Exact dimer ground states of a spin-(1, 1, ½) chain with one dimer and a lone spin per cell

Each cell n ∈ ℤ has spins aₙ, bₙ and cₙ of lengths 1, 1 and ½ (ħ = 1), in that order. With Tₙ = aₙ + bₙ,

H = D + λV, D = Σₙ 0.5 Tₙ², V = Σₙ [bₙ·Tₙ₊₁ − cₙ·Tₙ₊₁ + aₙ₊₁·Tₙ].

Singlets on these dimers have energy 0. Bracket the range −λ₋ ≤ λ ≤ λ₊ in which no state is lower.

Bounds are rounded outwards (lower ones down, upper ones up). Percentages come from the printed bounds.

If C is a spin, or a sum of spins, outside a dimer of total spin T, and has length at most ℓ, then −r T²/2 ≤ C·T ≤ ℓ T²/2, with r = 1 for ℓ = ½ and ℓ + 1 otherwise, the triplet being the worst case. H ≥ 0 as long as each dimer's term in D pays for its terms in λV.

For λ > 0, the terms of V, grouped by dimer, obey (bₙ₋₁ + aₙ₊₁)·Tₙ − cₙ₋₁·Tₙ ≥ −(3 + 1/2) Tₙ²/2, so λ₊ ≥ 2/7. H is also the sum of the translates of

0.2 T₁² + 0.3 T₂² + λ[b₁·T₂ − c₁·T₂ + a₂·T₁],

which on a₁…b₂ first turns negative at |λ| = 0.3364 for total spin ½, 0.2920 for 3/2, 0.4357 for 5/2 and 1.3198 for 7/2 (and no sooner for any other), so λ₊ ≥ 0.292.

Any state with ⟨λV⟩ < 0 wins once |λ| > ⟨D⟩/|⟨V⟩|. Trial states that gained little or nothing are left out. As a product state that repeats every cell, couple b₁ with a₂ to a singlet, so that ⟨b₁·a₂⟩ = −2; point c₁ up. Per cell this has ⟨D⟩ = 2 and ⟨V⟩ = −4, so λ₊ ≤ 1/2. The best state of a finite run, with singlets and unpolarized lone spins elsewhere, gives λ₊ ≤ 0.4413 on a₁…b₃ (total spin 2) and 0.4281 on c₁…b₄ (5/2). Matrix-product states of bond dimension χ give λ₊ ≤ 1.0456/2.7297 ≤ 0.3831 (χ = 4), 0.7516/2.1765 ≤ 0.3454 (χ = 8), 0.6798/1.9991 ≤ 0.3401 (χ = 16) and 0.6853/2.0208 ≤ 0.3392 (χ = 32). Sharing each term among its copies in a cluster, equally or optimally, gives these lower bounds on λ₊:

best cluster tried of each length | equal shares | optimized | short of 0.3392 by | time
a₁…b₂ | 0.289 | 0.292 | 14% | 0.03 s
c₁…b₃ | 0.294 | 0.294 | 13% | 0.04 s
b₁…b₃ | 0.271 | 0.304 | 10% | 0.1 s
a₁…b₃ | 0.294 | 0.322 | 5.1% | 0.6 s
c₁…b₄ | 0.301 | 0.322 | 5.1% | 3 s

So 0.322 ≤ λ₊ ≤ 0.3392. The lower bound comes from the row a₁…b₃, and the upper from the state with χ = 32, by separate certificates that are not printed.

For λ < 0, the terms of −V, grouped by dimer, obey cₙ₋₁·Tₙ − (bₙ₋₁ + aₙ₊₁)·Tₙ ≥ −(1 + 2) Tₙ²/2, so λ₋ ≥ 1/3. H is also the sum of the translates of

(1/6) T₁² + (1/3) T₂² + λ[b₁·T₂ − c₁·T₂ + a₂·T₁],

which on a₁…b₂ first turns negative at |λ| = 0.3629 for total spin ½, 0.4053 for 3/2, 0.4811 for 5/2 and 0.5571 for 7/2 (and no sooner for any other), so λ₋ ≥ 0.362.

As a product state that repeats every cell, point a₁, b₁ up and c₁ down. Per cell this has ⟨D⟩ = 3 and ⟨V⟩ = 5, so λ₋ ≤ 3/5. Finite runs give λ₋ ≤ 0.5467 on c₁…b₃ (total spin 0), 0.4867 on a₁…b₃ (0) and 0.4745 on c₁…b₄ (½). Matrix-product states give λ₋ ≤ 0.8268/1.8667 ≤ 0.443 (χ = 8), 0.6068/1.4244 ≤ 0.4261 (χ = 16) and 0.6055/1.4351 ≤ 0.422 (χ = 32). The shares printed above for a₁…b₂ are rounded, so its optimized bound below is higher. Clusters give these lower bounds on λ₋:

best cluster tried of each length | equal shares | optimized | short of 0.422 by | time
a₁…b₂ | 0.326 | 0.363 | 14% | 0.03 s
c₁…b₃ | 0.363 | 0.363 | 14% | 0.05 s
b₁…b₃ | 0.3409 | 0.3779 | 10% | 0.09 s
a₁…b₃ | 0.324 | 0.379 | 10% | 0.6 s
c₁…b₄ | 0.364 | 0.387 | 8.3% | 4 s

So 0.387 ≤ λ₋ ≤ 0.422. The lower bound comes from the row c₁…b₄, and the upper from the state with χ = 32, by separate certificates that are not printed.